The Neumann gap of a polyomino of 26 squares

· · A · B C ·
· · D E F · ·
· · G H I · ·
J K L M N O P
· Q R S T · ·
U V W X Y Z ·

With ∂ψ/∂n = 0 on the boundary of these 26 unit squares, the continuum −∇² has λ₁ = 0. Bound λ₂. How good are the upper bounds from its area and moments?

Bounds are rounded outwards (lower ones down, upper ones up). Widths and ratios come from the printed bounds.

Let m be the mean of ψ on a square. Over adjacent pairs, Σ(m − m′)² ≤ ∫|∇ψ|², and the variance within the squares is at most ∫|∇ψ|²/π². Adding the variances between and within them gives 1/λ₂ ≤ 1/a + 1/π², where a is the gap of the squares' graph Laplacian.

Dropping DG, FI, GL, IN, QR, RS, ST, VW, WX and XY leaves a tree. Join every pair of squares by its path. By Cauchy–Schwarz, 26/a is at most the largest total length of the paths through one link.

link | smaller side | sizes | each side's summed distances to it | total length
HM | ABCDEFGHI | 9, 17 | 17, 41 | 9×17 + 17×17 + 9×41 = 811
LM | JKLQRUVW | 8, 18 | 15, 44 | 8×18 + 18×15 + 8×44 = 766
EH | ABCDEF | 6, 20 | 9, 60 | 6×20 + 20×9 + 6×60 = 660
MN | NOPTYZ | 6, 20 | 9, 52 | 6×20 + 20×9 + 6×52 = 612
KL | JKQUV | 5, 21 | 7, 65 | 5×21 + 21×7 + 5×65 = 577
KQ | QUV | 3, 23 | 3, 87 | 3×23 + 23×3 + 3×87 = 399
EF | BCF | 3, 23 | 3, 83 | 3×23 + 23×3 + 3×83 = 387
NT | TYZ | 3, 23 | 3, 75 | 3×23 + 23×3 + 3×75 = 363
QV | UV | 2, 24 | 1, 110 | 2×24 + 24×1 + 2×110 = 292
BF | BC | 2, 24 | 1, 106 | 2×24 + 24×1 + 2×106 = 284
TY | YZ | 2, 24 | 1, 98 | 2×24 + 24×1 + 2×98 = 268
DE | AD | 2, 24 | 1, 86 | 2×24 + 24×1 + 2×86 = 244
NO | OP | 2, 24 | 1, 78 | 2×24 + 24×1 + 2×78 = 228
LR | RW | 2, 24 | 1, 74 | 2×24 + 24×1 + 2×74 = 220
MS | SX | 2, 24 | 1, 64 | 2×24 + 24×1 + 2×64 = 200
UV | U | 1, 25 | 0, 134 | 25 + 134 = 159
BC | C | 1, 25 | 0, 130 | 25 + 130 = 155
YZ | Z | 1, 25 | 0, 122 | 25 + 122 = 147
AD | A | 1, 25 | 0, 110 | 25 + 110 = 135
OP | P | 1, 25 | 0, 102 | 25 + 102 = 127
RW | W | 1, 25 | 0, 98 | 25 + 98 = 123
JK | J | 1, 25 | 0, 92 | 25 + 92 = 117
SX | X | 1, 25 | 0, 88 | 25 + 88 = 113
GH | G | 1, 25 | 0, 74 | 25 + 74 = 99
HI | I | 1, 25 | 0, 74 | 25 + 74 = 99

So a ≥ 26/811 and λ₂ ≥ 0.0319. The full Laplacian has the diagonal (1, 2, 1, 3, 3, 3, 3, 4, 3, 1, 3, 4, 4, 4, 2, 1, 3, 4, 4, 3, 1, 3, 3, 3, 3, 1). With 0.175 taken off it, the pivots are 0.825, 1.83, 0.277, 1.61, 2.20, 0.740, 1.92, 2.00, −0.411, 0.825, 1.61, 4.44, 5.40, 4.97, 1.62, 0.209, 2.09, 2.86, 3.29, 2.27, 0.825, 1.01, 0.969, 1.06, 1.21, 0.00062. Only I's is negative, so a > 0.175 and λ₂ ≥ 0.171. From above, try a bilinear ψ with these corner values:

  ·   ·  11  11  19  20  21   ·
  ·   ·  10  10  14  18  21   ·
  ·   ·   6   7   9  10   ·   ·
 −9  −8  −2   1   3   3   2   2
 −9  −8  −7  −4  −2   0   2   2
−14 −12 −10  −8  −6  −6  −8   ·
−14 −13 −11  −9  −8  −8  −8   ·

Summed from A to Z, ∫|∇ψ|² = (6 + 120 + 34 + 76 + 154 + 300 + 322 + 240 + 256 + 6 + 136 + 204 + 174 + 106 + 24 + 0 + 88 + 112 + 120 + 160 + 16 + 30 + 30 + 28 + 24 + 16)/6 = 1391/3, ∫ψ² = (3972 + 11400 + 14416 + 2488 + 3676 + 6000 + 484 + 1020 + 1534 + 2604 + 1468 + 426 + 96 + 88 + 120 + 144 + 3124 + 1948 + 960 + 520 + 6328 + 4776 + 3264 + 2176 + 1776 + 2032)/36 = 19210/9 and ∫ψ = −3/2. Without its mean, ψ gives λ₂ ≤ 0.218. On triangles of diameter h, Crouzeix–Raviart elements with Liu's correction, and conforming linear ones, give these lower and upper bounds:

h | edges | lower | upper | width/upper | time
1 | 173 | 0.186 | 0.218 | 15% | 10 ms
1/2 | 658 | 0.194 | 0.207 | 6.3% | 30 ms
1/4 | 2564 | 0.1983 | 0.2030 | 2.3% | 60 ms
1/8 | 10120 | 0.1996 | 0.2016 | 0.99% | 0.6 s (also bounding λ₃ to λ₆)

From the picture's lower left corner, the centroid is (44/13, 67/26), the variances of x and y are 1264/507 and 5617/2028, and their covariance is 185/338. So 3x + 4y, less its mean, gives λ₂ ≤ 0.313, which is 1.6 times the table's 0.2016. The disc of equal area (Szegő–Weinberger) gives 1.8412²π/26 ≤ 0.410, or 2.0 times.